Freezing one spin at a time: a lower bound for 1,8-naphthyridine in the Hubbard model

The molecule is C₈H₆N₂, with the SMILES c1cnc2ncccc2c1. Its 10 heavy atoms, numbered in that order, have one π orbital each, and the 11 bonds are 1–2–…–10, 1–10 and 4–9. The Hamiltonian is H = −t Σ hᵢⱼ + Σ εᵢnᵢ + U Σ nᵢ↑nᵢ↓, where hᵢⱼ = Σσ (c†ᵢσ cⱼσ + h.c.) hops along a bond. Here t = 1 and U = 2, so energies are in units of t. The site energy εᵢ is −0.5 on nitrogens 3 and 5, and 0 elsewhere.

We bound E₀, the lowest energy of this finite lattice model with 10 π electrons, from below using only 10×10 matrices.

Bounds are rounded outwards (lower ones down, upper ones up), unless marked “about”. Gaps and percentages come from the printed numbers.

The Hückel levels are −2.416, −1.712, −1.459, −1, −0.812, 0.460, 1, 1.145, 1.565 and 2.230, so 10 free electrons close a shell below a gap of 1.272. Minimizing the one-body part and the interaction separately gives about −14.80. From above, the best determinant found gives −9.753 and a Lanczos vector of spin 0 over 63,504 determinants gives E₀ ≤ −10.404, a correlation energy of 0.651.

Every multiplet has a state with five electrons of each spin. Write H = H↑ + H↓, where H↑ has the up spins' one-body terms and half of the interaction. The down electrons don't move in H↑ (a Falicov–Kimball model), so its minimum is found by freezing them on five atoms, raising those by 1, and filling the lowest five levels. H↓ has the same minimum. There are 252 patterns, in 132 symmetry classes, and all were bounded in interval arithmetic in 0.01 s. These are the lowest eight and the highest two. A bond is cut if just one of its ends holds a frozen electron.

frozen on | equivalent patterns | bonds cut | moving electrons there | energy ≥
{2, 4, 6, 8, 10} | 1 | 11 | 1.40 | −5.6040
{1, 2, 4, 6, 8} | 2 | 9 | 1.59 | −5.4620
{1, 4, 6, 8, 10} | 2 | 9 | 1.61 | −5.4350
{2, 6, 8, 9, 10} | 1 | 7 | 1.67 | −5.4323
{2, 4, 6, 8, 9} | 2 | 8 | 1.66 | −5.4279
{1, 2, 6, 8, 10} | 2 | 6 | 1.74 | −5.3932
{2, 4, 8, 9, 10} | 2 | 6 | 1.74 | −5.3925
{2, 4, 6, 7, 8} | 2 | 7 | 1.79 | −5.3666
{3, 4, 5, 7, 8} | 2 | 5 | 2.16 | −4.9894
{3, 5, 6, 7, 8} | 2 | 4 | 2.21 | −4.9677

With {2, 4, 6, 8, 10} frozen, the filled levels are −2, −1.326, −1.094, −0.618 and −0.566, and the next is 1.238. No pattern cuts more than its 11 bonds. Before rounding, the filled levels add up to the table's first energy, so E₀ ≥ 2×(−5.6040) = −11.2080. That closes 82% of the distance from −14.80 to the upper bound and leaves 124% of the correlation energy.

Nothing yet makes the frozen and the moving electrons share one density, as the two spins do at Sᶻ = 0 in any multiplet. Adding Σ wᵢ(nᵢ↑ − nᵢ↓) to H↑ and subtracting it from H↓ leaves H unchanged, and keeps the halves mirror images. A moving electron now pays wᵢ and a frozen one −wᵢ. The table gives mean densities per spin and atom for the pattern above, each rounded on its own, and tuned values of w, with w₁ = 0.

equivalent atoms | frozen | moving | trial state | w
1, 7 | 0 | 0.69 | 0.50 | 0
2, 6 | 1 | 0.27 | 0.47 | 0.06
3, 5 | 0 | 0.78 | 0.56 | 0.26
4 | 1 | 0.30 | 0.48 | 0.07
8, 10 | 1 | 0.27 | 0.49 | 0.02
9 | 0 | 0.66 | 0.49 | 0

lowest patterns now | bonds cut | filled levels' sum ≥ | Σw over the pattern | energy ≥
{1, 3, 5, 7, 9} | 11 | −4.8539 | 0.52 | −5.3739
{2, 4, 6, 8, 10} | 11 | −5.1407 | 0.23 | −5.3707
{3, 4, 5, 6, 8} | 5 | −4.6997 | 0.67 | −5.3697
{2, 3, 4, 5, 6} | 3 | −4.6570 | 0.71 | −5.3670
{3, 4, 5, 8, 10} | 7 | −4.7370 | 0.63 | −5.3670
{2, 3, 4, 5, 8} | 5 | −4.6960 | 0.67 | −5.3660

So E₀ ≥ 2×(−5.3739) = −10.7478, and the gap shrinks by 57%, to 53% of the correlation energy. For other U and electron numbers N the same steps give:

U | N | a lowest pattern at w = 0 | bonds cut | E₀ ≥ | with tuned w | E₀ ≤ (determinant)
−4 | 10 | {1, 3, 5, 7, 9} | 11 | −28.975 | −28.407 | −26.914
0.5 | 10 | {2, 4, 6, 8, 10} | 11 | −13.733 | −13.605 | −13.532
4 | 10 | {2, 4, 6, 8, 10} | 11 | −8.975 | −8.305 | −6.137
8 | 10 | {2, 4, 6, 8, 10} | 11 | −6.531 | −5.692 | −3.700
16 | 10 | {2, 4, 6, 8, 10} | 11 | −4.565 | −3.628 | −2.368
2 | 8 | {1, 6, 8, 10} | 6 | −11.066 | −10.890 | −9.964
2 | 12 | {1, 4, 6, 7, 8, 9} | 6 | −7.898 | −7.372 | −6.548